Temple and Schur bounds for Mn₄ as a centred triangle

All 4 sites are Mn³⁺ (s = 2). H = Σ J Sᵢ·Sⱼ over 6 bonds (model values, cm⁻¹):
J = 25 on 1–2
J = 22 on 1–4
J = 20 on 1–3
J = −8 on 2–3, 3–4
J = −6 on 2–4
Bound E(S), the lowest energy of total spin S, and find the ground state's spin.

Bounds are rounded outwards (lower ones down, upper ones up), and the squared elements w and the terms of Schur's sum are rounded up. Errors and differences come from the printed numbers.

With S(…) summing spins, H is H₀ = −6 S₂·S₄ − 8 S(2,4)·S₃ + 22 S₁·S(2,3,4) plus V = 3 S₁·S₂ − 2 S₁·S₃. If S(2,4) and S(2,3,4) have spins a and b, H₀ has Kambe's levels ε = a(a+1) − 15 b(b+1) + 11 S(S+1) − 6. Piece by piece,
  3 S₁·S₂ ≥ −3×2×(2 + 1) = −18
  −2 S₁·S₃ ≥ −2×2×2 = −8
So V ≥ −18 − 8 = −26.

By Weyl, a sector's nth level is at least its nth ε − 26; ρ is this bound for n = 2. Its first Kambe state has ⟨H⟩ = η ≥ E, where each bond of V adds J × projection factors × the dot product of the groups it joins. V's squared elements w to other states follow from 6j symbols, and only nonzero ones are listed. Temple gives E ≥ η − Σw/(ρ − η) if η < ρ. The Schur complement gives E ≥ L if L < ρ and Σ w/(ε − 26 − L) ≤ η − L.

S = 4, 15 multiplets: (a, b) = (4, 6) at ε = −396, (3, 5) at −224, (4, 5) at −216, (2, 4) at −80, …
  η = −396 + 3×(1/3)×(−14) − 2×(1/3)×(−14) = −1202/3, between −400.6667 and −400.6666, and ρ = −250.
  To (3, 5) at −224: w = 3²×52/33 < 14.19
  To (4, 5) at −216: w = (3 + 2×2)²×52/99 < 25.74
  Temple: E ≥ −400.6667 − 39.93/150.6666 ≥ −400.932.
  Schur: L = −400.923 works, as 14.19/150.923 + 25.74/158.923 ≤ 0.0941 + 0.162 = 0.2561 ≤ 0.2563.

S = 3, 17 multiplets: (a, b) = (3, 5) at ε = −312, (4, 5) at −304, (2, 4) at −168, (3, 4) at −162, …
  η = −312 + 3×(3/10)×(−12) − 2×(2/5)×(−12) = −313.2, and ρ = −330.
  To (4, 5) at −304: w = 3²×12/25 = 4.32
  To (2, 4) at −168: w = 3²×88/35 < 22.63
  To (3, 4) at −162: w = (3 + 2×2)²×11/25 = 21.56
  To (4, 4) at −154: w = 3²×1/175 < 0.05143
  Temple fails, as η ≥ ρ.
  Schur: L = −330.259 works, as 4.32/0.259 + 22.63/136.259 + 21.56/142.259 + 0.05143/150.259 ≤ 16.6796 + 0.1661 + 0.1516 + 0.0004 = 16.9977 ≤ 17.059.

Diagonalization certifies −400.888712 ≤ E(4) ≤ −400.888711. Errors from that upper end, relative to η − E ≈ −400.6666 + 400.888711 = 0.222111, with Schur and Ritz keeping the lowest Kambe states exactly:
  Weyl: ≥ −422 (9505%)
  Temple: ≥ −400.932 (19%)
  1 state: ≥ −400.923 (15%), ≤ −400.6666 (100%)
  2 states: ≥ −400.908 (8.7%), ≤ −400.747 (64%)
  3 states: ≥ −400.888751 (0.018%), ≤ −400.88825 (0.21%)
  5 states: ≥ −400.888725 (<0.01%), ≤ −400.88853 (0.081%)

For other spins Weyl gives E(5) ≥ −312 from (4, 6), E(2) ≥ −260 from (2, 4), E(1) ≥ −188 from (1, 3), and no less for the rest. So S = 4 is lowest, by between −330.259 + 400.888711 = 70.629711 and −313.2 + 400.888712 = 87.688712 cm⁻¹.